Zero-point energy of ²³Na¹¹B⁻ from local energies

The ²Π state of ²³Na¹¹B⁻, not rotating and with electron spin ignored, is modelled in cm⁻¹ on the whole line by

H = −3.261 d²/dx² + V, V = 3725y² + 30y³ + 240y⁴, y = 1 − e⁻ˣ < 1.

Here x = 1.2(r − 2.725) for a bond length r in Å, and the reduced mass 7.4444 u gives the kinetic coefficient K = 3.261. V was fitted to B3LYP/def2-TZVPPD energies from 2.33 to 3.54 Å (rms error 1 cm⁻¹ about its unrounded minimum) and made to keep a single well outside that range; the rounded numbers define H.

Enclose the lowest eigenvalue E₀, and test the spectroscopic formulas for ²³Na¹¹B⁻ against it. All claims are about this model, not about experiment.

Bounds, including any figure marked "at least", are rounded outwards (lower ones down, upper ones up). Slacks and percentages come from the printed numbers.

Expanding, V = 3725(x² − 0.9919x³ + 0.6357x⁴ + …). Perturbation theory then gives levels Y₀₀ + ωₑ(v + ½) − ωₑxₑ(v + ½)², with ωₑ = 2√(3.261·3725) = 220.42890, ωₑxₑ = 2.90684 and Dunham's constant Y₀₀ = 0.07546.

A Morse curve D(y − η)² has levels (2v + 1)√(KD)(1 − η) − K(v + ½)². With D = 3731 and η = −6×10⁻⁵, V minus that curve is about −1.343×10⁻⁵ − 0.4477y − 6y² + 30y³ + 240y⁴, which is at least −0.052 (lowest at y = 0.093). So

E₀ ≥ √(3.261·3731)·1.00006 − 3.261/4 − 0.052 ≥ 109.44.

For A = d/dx + W(y), H = K A†A + U with U = V − KW² + K(1 − y)dW/dy, so E₀ ≥ min U. A linear W repeats the Morse comparison. A term wy² in W would cancel the 30y³ at w ≈ 0.136, and keeps U bounded below for |w| < √(240/3.261) = 8.58. Take

W = −0.496 + 33.83y + 0.135y²,
U ≈ 109.517 − 0.002087y − 7.557y² + 0.2137y³ + 239.9y⁴.

U has minima 109.458 at y = −0.126 and 109.458 at y = 0.125, so E₀ ≥ 109.45. That removes 8.3% of the Morse bound's slack. It is still 0.11 under the best upper bound below, 109.5611854. In an uncertified grid solution the discarded K⟨A†A⟩ accounts for 0.00027 cm⁻¹, and the rest is the mean of U above the bound.

From above, take φ = exp(−33.4x − 33.9e⁻ˣ). Integrating by parts, 67.8⟨yⁿ⁺¹⟩ = (1 − n)⟨yⁿ⟩ + n⟨yⁿ⁻¹⟩, so ⟨y⟩ = 0.01475, ⟨y²⟩ = 0.014749263, ⟨y³⟩ = 0.0002175 and ⟨y⁴⟩ = 0.000646205. The kinetic energy is 3.261·33.4/2, and

E₀ ≤ ⟨H⟩ ≈ 54.458700 + 54.941003 + 0.006526 + 0.155089, at most 109.56132.

The local energy Hφ/φ ≈ 109.733 − 22.57y² + 30y³ + 240y⁴ has variance σ² = 0.081194. Also V ≥ 3750(y + 0.0002)² − 0.8, which puts E₁ above 323.6. Temple's inequality, E₀ ≥ ⟨H⟩ − σ²/(E₁ − ⟨H⟩), then lowers ⟨H⟩ by 0.081194/(323.6 − 109.56132) ≈ 0.000379, to E₀ ≥ 109.56093.

Now multiply φ by a polynomial F(y). Any positive ψ gives Barta's bound E₀ ≥ min Hψ/ψ, which is the factorization with W = −ψ′/ψ; a linear program chooses F for it. Temple's bound uses the F of lowest energy (Ritz's). Each slack is the distance below 109.5611854, relative to the anharmonic shift |E₀ − ωₑ/2| = 0.653.

degree ≤ | Barta | slack | Temple | slack | Ritz (upper) | time
0 | 108.77 | 121% | 109.56093 | 0.039% | 109.56132 | 100 ms
2 | 109.45 | 17% | 109.56094 | 0.038% | 109.561263 | 300 ms
4 | barely better | – | 109.561167 | 0.0028% | 109.5611898 | 500 ms
6 | 109.5566 | 0.70% | 109.5611852 | 3.1×10⁻⁵% | 109.5611855 | 700 ms
8 | 109.56100 | 0.028% | 109.5611853 | 1.5×10⁻⁵% | 109.5611854 | 1.2 s

Barta's certificate for degree ≤ 6 is F = 1 − 0.003048y + 0.02696y² − 0.0174y³ − 0.287y⁴ − 0.204y⁵. Its local energy dips to 109.55669 at y = −0.249, 109.55664 at y = −0.020 and 109.55664 at y = 0.180, while φ has an rms width of 0.12 in y. Sturm's theorem shows that neither F nor (H − 109.5566)(Fφ)/φ has a root with y ≤ 1.

Barta's bound passes Temple's for φ alone at degree 8. For ²³Na¹¹B⁻ the best enclosure is 109.5611853 ≤ E₀ ≤ 109.5611854 cm⁻¹. Hence ωₑ/2 = 110.214 is too high by at least 0.65, ωₑ/2 − ωₑxₑ/4 = 109.4877 is too low by at least 0.073 and ωₑ/2 − ωₑxₑ/4 + Y₀₀ = 109.56320 is too high by at least 0.0020.

Gaps and ratios use the printed bounds unless stated. Intermediate decimals and uncertified values are each rounded from full precision. The final lower bound is the table's at degree 8, and the worked certificates are lower rungs.